Ground-state phase diagram of the Ising model on the honeycomb lattice

The infinite honeycomb lattice consists of the integer points (x, y) with x − y not divisible by 3, with metric R² = x² + xy + y². Each site has a spin σ = ±1, and H = Σ J σᵢσⱼ + Σ Y σᵢσⱼσₖσₗ, counting each pair once, with couplings labelled by symmetry class. Y acts on every image of the rectangle (0,−1), (−1,0), (1,0), (0,1) (3/2 per site).

class | R² | example | pairs per site
1 | 1 | (1,0) to (0,1) | 3/2
3 | 4 | (−1,0) to (1,0) | 3/2

Bound the ground-state energy per site, E₀, for all real J₁, J₃ and Y.

With spatial averages C = ⟨σᵢσⱼ⟩ and U = ⟨σᵢσⱼσₖσₗ⟩, the energy per site is E = (3/2)J₁C₁ + (3/2)J₃C₃ + (3/2)YU. An inequality that holds in every state of a small cluster can be averaged over all the cluster's symmetry images. That makes it a linear constraint on these moments in any configuration, periodic or not. Below, a, b, c, … are the values on a cluster's sites, in order, and brackets give the classes of their pairs.

On the rectangle a (0,−1), b (−1,0), c (1,0), d (0,1), add these lines, whose means follow the arrows:
  −(ab + cd) → −2C₁
  abcd → U
Over 2⁴ states the least sum is −1, so L₁ = 1 − 2C₁ + U ≥ 0.
On the sites of L₁, add:
  −(ad + bc) → −2C₃
  abcd → U
Over 2⁴ states the least sum is −1, so L₂ = 1 − 2C₃ + U ≥ 0.
On the sites of L₁, add:
  ad + bc → 2C₃
  abcd → U
Over 2⁴ states the least sum is −1, so L₃ = 1 + 2C₃ + U ≥ 0.
On the sites of L₁, add:
  ab + cd → 2C₁
  abcd → U
Over 2⁴ states the least sum is −1, so L₄ = 1 + 2C₁ + U ≥ 0.
On the 5-site cluster a (1,0), b (2,0), c (0,1), d (2,1), e (0,2), add:
  −3(ab + ac + bd + ce) → −12C₁
  2(be + cd) → 4C₃
  ad + ae − 2de → 0, in a further class 2, with R² = 3
  2bcde → 2U
Over 2⁵ states the least sum is −6, so L₅ = 3 − 6C₁ + 2C₃ + U ≥ 0.
On the sites of L₅, add:
  3(ab + ac + bd + ce) → 12C₁
  −2(be + cd) → −4C₃
  ad + ae − 2de → 0, in class 2
  2bcde → 2U
Over 2⁵ states the least sum is −6, so L₆ = 3 + 6C₁ − 2C₃ + U ≥ 0.
On the regular hexagon a (1,0), b (2,0), c (0,1), d (2,1), e (0,2), f (1,2), add:
  abef + acdf + bcde → 3U
Over 2⁶ states the least sum is −1, so L₇ = 1 + 3U ≥ 0.

These, with the obvious 1 − U ≥ 0, enclose a polytope with 8 vertices. As E is linear, its least value at a vertex bounds E₀ from below.

vertex | k with Lₖ = 0 | C₁ | C₃ | U | E
I | 1, 2, 5 | 1 | 1 | 1 | (3J₁ + 3J₃ + 3Y)/2
II | 3, 4, 6 | −1 | −1 | 1 | (3Y − 3J₁ − 3J₃)/2
III | 3, 5 | 1/3 | −1 | 1 | (J₁ − 3J₃ + 3Y)/2
IV | 2, 6 | −1/3 | 1 | 1 | (3J₃ + 3Y − J₁)/2
V | 1, 2, 7 | 1/3 | 1/3 | −1/3 | (J₁ + J₃ − Y)/2
VI | 3, 4, 7 | −1/3 | −1/3 | −1/3 | (−J₁ − J₃ − Y)/2
VII | 1, 3, 5, 7 | 1/3 | −1/3 | −1/3 | (J₁ − J₃ − Y)/2
VIII | 2, 4, 6, 7 | −1/3 | 1/3 | −1/3 | (J₃ − J₁ − Y)/2

Periodic structures realize these:
I: σ = +1 everywhere.
II: σ = −1 only where x − y ≡ 2 mod 3 (2-site cell).
III: σ = −1 only where x − y ≡ 1, 2 mod 6 (4-site cell).
IV: σ = −1 only where x + y ≡ 0 mod 2 (4-site cell).
V: σ = −1 only at (0,1), with periods (3,0), (0,3) (6-site √3×√3 cell).
VI: σ = −1 only at (1,0), (0,2), with periods (3,0), (0,3) (6-site √3×√3 cell).
VII: σ = −1 only where y ≡ 0, 1 mod 4 (8-site cell).
VIII: σ = −1 only where 4x − y ≡ 1, 2, 4, 11 mod 12 (8-site cell).

As all 8 are realized, the bound is always exact. A realized vertex is a ground state wherever no adjacent vertex (in brackets) is lower, for example:
II: J₁ ≥ 0 (III), J₁ + 3J₃ ≥ 0 (IV), J₁ + J₃ ≥ 2Y (VI), J₁ + 2J₃ ≥ 2Y (VIII).
III: J₁ + 3J₃ ≥ 0 (I), J₁ ≤ 0 (II), J₃ ≥ 2Y (VII).
IV: J₁ ≥ 0 (I), J₁ + 3J₃ ≤ 0 (II), J₃ + 2Y ≤ 0 (VIII).
V: J₁ + J₃ + 2Y ≥ 0 (I), J₃ ≤ 0 (VII), J₁ ≤ 0 (VIII).
VI: 2Y ≥ J₁ + J₃ (II), J₁ ≥ 0 (VII), J₃ ≥ 0 (VIII).
VII: J₁ + 2J₃ + 2Y ≥ 0 (I), 2Y ≥ J₃ (III), J₃ ≥ 0 (V), J₁ ≤ 0 (VI).
VIII: 2Y ≥ J₁ + 2J₃ (II), J₃ + 2Y ≥ 0 (IV), J₁ ≥ 0 (V), J₃ ≤ 0 (VI).

The last table starts from the box in which each moment has its own range, and admits the Lₖ by cluster size. It counts the region's vertices and those that a structure realizes. The searches whose results were kept took 0.6 s.

inequalities | vertices | realized | relative volume
none | 8 | 2 | 4.05
up to 4 sites | 5 | 2 | 1.35
up to 5 sites | 7 | 6 | 1.05
up to 6 sites | 8 | 8 | 1.00